Conditions for an energy difference from 2-RDM bounds: one N=N bond and two lone pairs of diazirine with its N2–N3 bond stretched to 1.60 Å

Diazirine (CH₂N₂, SMILES C1N=N1, with its heavy atoms numbered from the left), with its N2–N3 bond stretched from 1.22 to 1.60 Å. We keep 8 electrons in 6 localized RHF/cc-pVDZ orbitals, and freeze the other 14. Filled in the mean field: 1 = sp(N2), 2 = sp(N3), 3 = σ(N2–N3), 4 = π(N2–N3). Empty: 5 = π*(N2–N3), 6 = σ*(N2–N3).

H = Σ h_pq E_pq + ½ Σ (pq|rs)(E_pq E_rs − δ_qr E_ps), where E_pq = a_p†a_q + b_p†b_q, and a and b annihilate up and down electrons. Our bounds are for this finite model, defined by these rounded integrals, with h_pq = h_qp, (pq|rs) = (qp|rs) = (rs|pq) and all others zero. Repulsion integrals under 8 were replaced by their mean field. All energies are in millihartree.
h11 = −3788, h22 = −3788, h33 = −4180, h44 = −3506, h55 = −3562, h66 = −3630, h12 = −12, h13 = −217, h16 = −191, h23 = −217, h26 = 191
(11|11) = 769, (11|22) = 252, (11|33) = 473, (11|44) = 437, (11|55) = 483, (11|66) = 505, (22|22) = 769, (22|33) = 473, (22|44) = 437, (22|55) = 483, (22|66) = 505, (33|33) = 648, (33|44) = 495, (33|55) = 510, (33|66) = 616, (44|44) = 468, (44|55) = 492, (44|66) = 495, (55|55) = 538, (55|66) = 533, (66|66) = 634
(13|13) = 38, (14|14) = 46, (15|15) = 62, (16|16) = 57, (23|23) = 38, (24|24) = 46, (25|25) = 62, (26|26) = 57, (34|34) = 35, (35|35) = 17, (36|36) = 189, (45|45) = 185, (46|46) = 22, (56|56) = 28
(11|16) = −30, (11|26) = −41, (11|36) = 168, (11|45) = 183, (22|16) = 41, (22|26) = 30, (22|36) = −168, (22|45) = −183, (33|13) = 41, (33|16) = 56, (33|23) = 41, (33|26) = −56, (44|13) = 18, (44|16) = 28, (44|23) = 18, (44|26) = −28, (55|13) = 12, (55|16) = 22, (55|23) = 12, (55|26) = −22, (66|13) = 25, (66|16) = 39, (66|23) = 25, (66|26) = −39
(13|16) = 42, (13|36) = 18, (14|15) = 53, (14|34) = 15, (14|35) = 8, (14|46) = 10, (14|56) = 10, (15|34) = 17, (15|46) = 8, (15|56) = 12, (16|36) = −10, (16|45) = −18, (23|26) = −42, (23|36) = −18, (24|25) = −53, (24|34) = 15, (24|35) = −8, (24|46) = −10, (24|56) = 10, (25|34) = −17, (25|46) = 8, (25|56) = −12, (26|36) = −10, (26|45) = −18, (34|56) = 28, (35|46) = 19, (36|45) = 151

Let Δ be the energy of the lowest triplet with 8 electrons less that of the lowest singlet with 8, which is a spin gap within these orbitals. The difference of two lower bounds only estimates Δ. A rigorous window takes each lower bound against the other state's upper bound, so its width is the sum of the two gaps. Which conditions narrow it? The variational 2-RDM (two-electron reduced density matrix) lower bound, or bootstrap, is a semidefinite program. Its unknowns are the one- and two-body moments (expectation values), and it minimizes ⟨H⟩ under conditions that the true state meets. The moments that it finds, the minimizer, need not be those of any state. They can be taken real, and averaged over spin rotations and the changes of orbitals' signs that leave H unchanged. For an open shell, averaging over rotations makes the program smaller but the bound weaker. We start with the sum rules ⟨N⟩ = 8, ⟨E_pq N⟩ = 8⟨E_pq⟩ and ⟨S²⟩ = 0 for the singlet, or ⟨N⟩ = 8, ⟨E_pq N⟩ = 8⟨E_pq⟩ and ⟨S²⟩ = 2 for the triplet, and with ⟨O†O⟩ ≥ 0 for every O that removes two electrons (the P condition), adds two (Q) or moves one (G). At each step we try further conditions, going on to larger ones, up to a limit, if none gains much. We shortlist them by their results, and from that list keep for both states the cheapest that narrows the window at least nine tenths as much as the best. Where a cost differs between the states we give the larger.

For orbital 1, say, α1 = a1†a1, β1 = b1†b1, α1′ = 1 − α1, n1 = E11, m1 = 2 − n1, q1 = n1 − 1, S1 is its spin, and z1, s1 and d1 project on zero, single and double occupation. Numbers are computed in floating point unless they are called proved. Proved bounds are rounded outwards. Unproved energies and gains can be off by 1 in their last digit, as we round them so that they add up. Working uses the printed numbers, an expectation value given without working uses the unrounded moments, and a 0 may be a small number rounded.

The upper bounds come from trial states. Their main configurations are given as the number of electrons in each orbital, with their weights rounded down.
With 8 electrons, the lowest singlet eigenvector is at −18147.745, with 222200 86.2%, 222020 8.3%, 221111 2.4%, 220202 1.2%, 220022 0.45%, 202220 0.16%.
With 8 electrons, the lowest triplet eigenvector is at −18063.269, with 222110 96.2%, 220112 2.1%, 221201 0.57%, 221021 0.16%, 211112 0.14%, 121112 0.14%.
They put Δ at 84.476.

Step 1. P, Q and G leave gaps of 8.790 and 13.700. So the difference of the two lower bounds has an error of −4.910, and the window on Δ has width 22.490.

We look at the singlet. We show a few of the moments, rounded, in units of 10⁻⁴. We mostly pick ones that differ a lot from the trial state's, or that a test below depends on.
moment | meaning | trial state | minimizer
d5 | π*(N2–N3) doubly occupied | 937 | 1059
n5 | electrons in π*(N2–N3) | 2155 | 2322
n6 | electrons in σ*(N2–N3) | 714 | 804
m4n5 | holes in π(N2–N3) times electrons in π*(N2–N3) | 3846 | 4192
S3·S5 | spin correlation of σ(N2–N3) and π*(N2–N3) | 61 | 97
E54² | a pair from π(N2–N3) to π*(N2–N3) | −5551 | −5814
E63E54 | electrons from σ(N2–N3) to σ*(N2–N3) and from π(N2–N3) to π*(N2–N3) | −2796 | −3120
Against the trial state, the minimizer changes the terms of H that move no electrons by +12.07. Among the others, it saves most on moving two electrons from σ(N2–N3) and π(N2–N3) to π*(N2–N3) and σ*(N2–N3) (−9.35), then a pair from π(N2–N3) to π*(N2–N3) (−4.85), then a pair from σ(N2–N3) to σ*(N2–N3) (−4.27).

To find the numbered tests, we scan thousands of simple inequalities at the minimizer, and pick a few that it breaks, favouring short ones with a large estimated gain. For contrast, we sometimes add one that it meets.

(1) The spin of σ(N2–N3) can couple to π*(N2–N3) only while that holds one electron, and S3·S5 is −¾ in a singlet and ¼ in a triplet. So S3·S5 ≤ ¼ s5.
⟨¼ s5 − S3·S5⟩ = ¼(205) − 97 ≈ −46, which is impossible. The trial state gives 9.

We look at the triplet. The unit is now 10⁻³.
moment | meaning | trial state | minimizer
q4 | excess electrons in π(N2–N3) | 4 | 81
s4 | π(N2–N3) singly occupied | 992 | 912
m3n6 | holes in σ(N2–N3) times electrons in σ*(N2–N3) | 100 | 165
S4·S6 | spin correlation of π(N2–N3) and σ*(N2–N3) | 0 | 23
E63E54 | electrons from σ(N2–N3) to σ*(N2–N3) and from π(N2–N3) to π*(N2–N3) | 0 | −54
Against the trial state, the minimizer changes the terms of H that move no electrons by +30.17. Among the others, it saves most on moving two electrons from σ(N2–N3) and π(N2–N3) to π*(N2–N3) and σ*(N2–N3) (−16.22), then a pair from σ(N2–N3) to σ*(N2–N3) (−13.17).

(2) Let T = S1 + S3 + S6, the spin of sp(N2), σ(N2–N3) and σ*(N2–N3), and X = s3 − s1 − s6. If just 3 is singly occupied, X = 1 and a spin is left over, so T² ≥ ¾. Otherwise X ≤ 0. So T² ≥ ¾X.
⟨T² − ¾X⟩ = ⟨(3/2) s1 + (3/2) s6 + 2 S1·S3 + 2 S1·S6 + 2 S3·S6⟩ = (3/2)(6) + (3/2)(8) + 2(−2) + 2(−1) + 2(−4) = 7, so it holds. The trial state gives 21.3.

(3) W = S3·S6 − 3 S4·S6 vanishes unless σ*(N2–N3) has an unpaired electron. If only orbital 3 has one too, W ≥ −¾, and if only 4 has, W ≥ −¾. If both have, W is −½ in the quartet and ½ ± ½√13 in the doublets. So, rounding down, W ≥ −(11/8) s6.
⟨(11/8) s6 + S3·S6 − 3 S4·S6⟩ = (11/8)(8) + (−4) − 3(23) = −62, which is impossible. The trial state gives 14.8.

(4) X = α3′ + α5 − α6 takes integer values, so X(X − 1) ≥ 0.
⟨½X(X − 1)⟩ = ⟨α6 + α3′α5 − α3′α6 − α5α6⟩ = 52 + 15 − 42 − 33 = −8, which is impossible. The trial state gives 5.1.

Erdahl's T1 condition is ⟨O†O + OO†⟩ ≥ 0 for any sum O of products of three annihilators. The three-body terms cancel. T2 is like T1, but for products of a creator followed by two annihilators. T2′ extends T2 by letting each of its two squares add its own single annihilators, on any of the same orbitals, to O. Braces limit O to some orbitals. Three sets in braces give the orbitals for each of O's three factors. Doublet or quartet limits O to that spin. We can ask that a few orbitals have a positive reduced density matrix, with only the electron numbers and spins that the other orbitals can complete. Its higher moments are new unknowns, shared with any other condition on those orbitals.
A condition's cost is its number of Lagrange multipliers: one for an equation or inequality, and r(r + 1)/2 for each spin block with r rows, which makes 2034 for P, Q and G. Its gain is the rise in the bound when we add it and solve again.
To search for good orbitals for a type of condition, we estimate the gains of many choices for one state, solve with up to three of the most promising, and list the best for that state. Other candidates may just take the orbitals of a numbered test. In all we solve with 13 conditions, and list 9.
condition | cost | singlet's gain | triplet's gain | error | width
(1) for every choice of orbitals | 30 | 0.274 | 5.290 | +0.106 | 16.926
T2′ on {5}†{3}{6} | 37 | 0.005 | 3.784 | −1.131 | 18.701
quartet T2 on {2,6}†{1,3,6}{2,3,6} | 78 | 0.049 | 0.021 | −4.938 | 22.420
density matrix of {3,4,6} | 91 | 0.414 | 4.232 | −1.092 | 17.844
density matrix of {1,3,6} | 91 | 0.325 | 0.115 | −5.120 | 22.050
density matrix of {3,5,6} | 91 | 0.387 | 6.712 | +1.415 | 15.391
(3) for every choice of orbitals | 120 | 0.201 | 2.781 | −2.330 | 19.508
T1 on {1,2,3,6} | 220 | 0.299 | 0.171 | −5.038 | 22.020
T1 on {3,4,5,6} | 220 | 0.245 | 7.127 | +1.972 | 15.118
We keep the density matrix of {3,5,6}, and the gaps become 8.403 and 6.988.

Step 2. The singlet has the larger gap. The unit is now 10⁻⁴.
moment | meaning | trial state | minimizer
n5 | electrons in π*(N2–N3) | 2155 | 2299
n6 | electrons in σ*(N2–N3) | 714 | 795
z4 | π(N2–N3) empty | 895 | 952
E63E45 | electrons from σ(N2–N3) to σ*(N2–N3) and from π*(N2–N3) to π(N2–N3) | 1141 | 1389
E63E54 | electrons from σ(N2–N3) to σ*(N2–N3) and from π(N2–N3) to π*(N2–N3) | −2796 | −3139

The negative eigenvalues of the whole T1 matrix, over spin orbitals, add up to −563 in those units, with most weight on products of the orbitals 456 (16%), 455 (11%), 345 (11%) and 346 (10%). Those of T2 add up to −5959, led by 4†45 (5%), 5†45 (4%), 5†36 (4%) and 3†45 (3%).

(5) This tests the amplitude for moving two electrons from σ(N2–N3) and π*(N2–N3) to π(N2–N3) and σ*(N2–N3) with the T2 operators u = b4†a3a4, v = b5†a4a6 and w = b4†a5a6, writing (u,v) for ⟨u†v + vu†⟩.
(u,u) = ⟨α3α4β4′ + α3′α4′β4⟩ = ⟨β4′ + α3′α4′ − α3′β4′ − α4′β4′⟩ = 1069 + 65 − 140 − 952 = 42
(v,v) = ⟨α4β5′α6 + α4′β5α6′⟩ = ⟨α6 + α4′β5 − α4′α6 − β5α6⟩ = 398 + 978 − 94 − 189 = 1093
(w,w) = ⟨β4′α5α6 + β4α5′α6′⟩ = ⟨1 − β4′ − α5 − α6 + β4′α5 + β4′α6 + α5α6⟩ = 10000 − 1069 − 1150 − 398 + 978 + 142 + 121 = 8624
(u,v) = ⟨a6†b4†b5a3⟩ = 268
(u,w) = ⟨a5†a6†a4a3⟩ = 591
(v,w) = ⟨−a5†b5†b4a4⟩ = 2874
For O = 14u − 6v + w, (O,O) = 196(42) + 36(1093) + 8624 − 168(268) + 28(591) − 12(2874) = −6760, which is impossible. The trial state gives 3537. Mixing in 6760/10297 ≈ 66% of the trial state would repair it, so alone it can close at most that much of the gap.

We solve with 37 conditions, and list 11. From a long list like this one we also drop some at random, but never the best of all for that state.
condition | cost | singlet's gain | triplet's gain | error | width
(5) alone | 1 | 0.572 | 0.000 | +0.843 | 14.819
(5) with any coefficients | 6 | 0.577 | 0.000 | +0.838 | 14.814
T2′ on {4,6} | 81 | 0.007 | 0.320 | +1.728 | 15.064
T2′ on {3,6}†{3}{4,5} | 146 | 0.000 | 0.681 | +2.096 | 14.710
T2′ on {2,3,4}†{5,6}{5,6} | 259 | 0.576 | 0.000 | +0.839 | 14.815
T2′ on {1,3,5} | 606 | 0.161 | 0.000 | +1.254 | 15.230
quartet T2 on {1,2,4,5}†{3,5,6}{2,4,5,6} | 666 | 1.235 | 0.000 | +0.180 | 14.156
density matrices of {1,2,3,6} and {3,4,5,6} | 1014 | 4.084 | 4.230 | +1.561 | 7.077
all of T1 | 2695 | 2.493 | 3.207 | +2.129 | 9.691
T2 on {2,3,4,5,6}†{3,4,5}{3,5,6} | 2950 | 1.799 | 2.540 | +2.156 | 11.052
T2′ on {2,3,4,5,6}†{3,4,5}{4,5,6} | 3705 | 2.178 | 2.622 | +1.859 | 10.591
We keep the density matrices of {1,2,3,6} and {3,4,5,6}, and the gaps become 4.319 and 2.758. The window is narrower, but the two errors cancel less well than before.

Step 3. The singlet has the larger gap.
moment | meaning | trial state | minimizer
m1 | holes in sp(N2) | 91 | 131
m2 | holes in sp(N3) | 91 | 131
n6 | electrons in σ*(N2–N3) | 714 | 803
S3·S6 | spin correlation of σ(N2–N3) and σ*(N2–N3) | −135 | −166
E63E54 | electrons from σ(N2–N3) to σ*(N2–N3) and from π(N2–N3) to π*(N2–N3) | −2796 | −3034

We solve with 12 conditions, and list 7.
condition | cost | singlet's gain | triplet's gain | error | width
T2′ on {2,3,5} | 606 | 0.000 | 0.000 | +1.561 | 7.077
T2 on {2,3,4,5} | 2380 | 0.060 | 0.039 | +1.540 | 6.978
all of T1 | 2695 | 0.382 | 0.381 | +1.560 | 6.314
T2 on {2,3,4,5}†{4,5,6}{2,3,4,6} | 3906 | 0.217 | 0.170 | +1.514 | 6.690
T2 on {2,3,4,5,6} | 9150 | 0.585 | 0.421 | +1.397 | 6.071
T2 on {1,2,3,4,5}†{4,5,6}{1,2,3,4,5} | 10345 | 0.967 | 0.884 | +1.478 | 5.226
T2′ on {1,3,4,5,6} | 10455 | 1.422 | 0.960 | +1.099 | 4.695
We keep T2′ on {1,3,4,5,6}, and the gaps become 2.897 and 1.798.

Step 4. The singlet has the larger gap.
moment | meaning | trial state | minimizer
m2 | holes in sp(N3) | 91 | 135
n6 | electrons in σ*(N2–N3) | 714 | 777
m2n6 | holes in sp(N3) times electrons in σ*(N2–N3) | 89 | 146
E62E54 | electrons from sp(N3) to σ*(N2–N3) and from π(N2–N3) to π*(N2–N3) | 780 | 1126
E63E54 | electrons from σ(N2–N3) to σ*(N2–N3) and from π(N2–N3) to π*(N2–N3) | −2796 | −2925

We solve with 7 conditions, and list 5.
condition | cost | singlet's gain | triplet's gain | error | width
T2 on {2,3,4,5} | 2380 | 0.023 | 0.035 | +1.111 | 4.637
all of T1 | 2695 | 0.117 | 0.131 | +1.113 | 4.447
quartet T2 on {2,3,4,5,6}†{1,3,4,5,6}{2,3,4,5,6} | 2850 | 0.261 | 0.010 | +0.848 | 4.424
T2′ on {2,3,4,5,6}†{2,3,4,6}{2,3,4,5,6} | 9790 | 0.559 | 0.822 | +1.362 | 3.314
T2′ on {1,2,3,4,5,6}†{2,3,6}{2,4,5,6} | 10263 | 0.697 | 0.776 | +1.178 | 3.222
We keep T2′ on {2,3,4,5,6}†{2,3,4,6}{2,3,4,5,6}, and the gaps become 2.338 and 0.976. The window is narrower, but the two errors cancel less well than before.

In one more step we find no promising test that differs much from the earlier ones. We solve with 10 conditions, but the one that we would keep narrows the window by only 4%. We stop without it.

For comparison, P, Q and G would leave 6.020 and 3.897 with all of T1 at a cost of 2695, or 0.851 and 1.168 with all of T2′ at a cost of 30201.

For the member of the multiplet with Sz = S, which S₊ annihilates, instead of the average over rotations, P, Q and G alone would cost 5772 and leave an energy gap of 0.206 for the triplet.

For the conditions that we kept, the Lagrange multipliers write H as a constant plus terms with nonnegative expectation values (a sum-of-squares certificate, too long to print). Rounding them and the trial states, checking in exact arithmetic and rounding the result outwards proves −18150.083 ≤ E(singlet) ≤ −18147.744 and −18064.246 ≤ E(triplet) ≤ −18063.268.
So 83.498 ≤ Δ ≤ 86.815.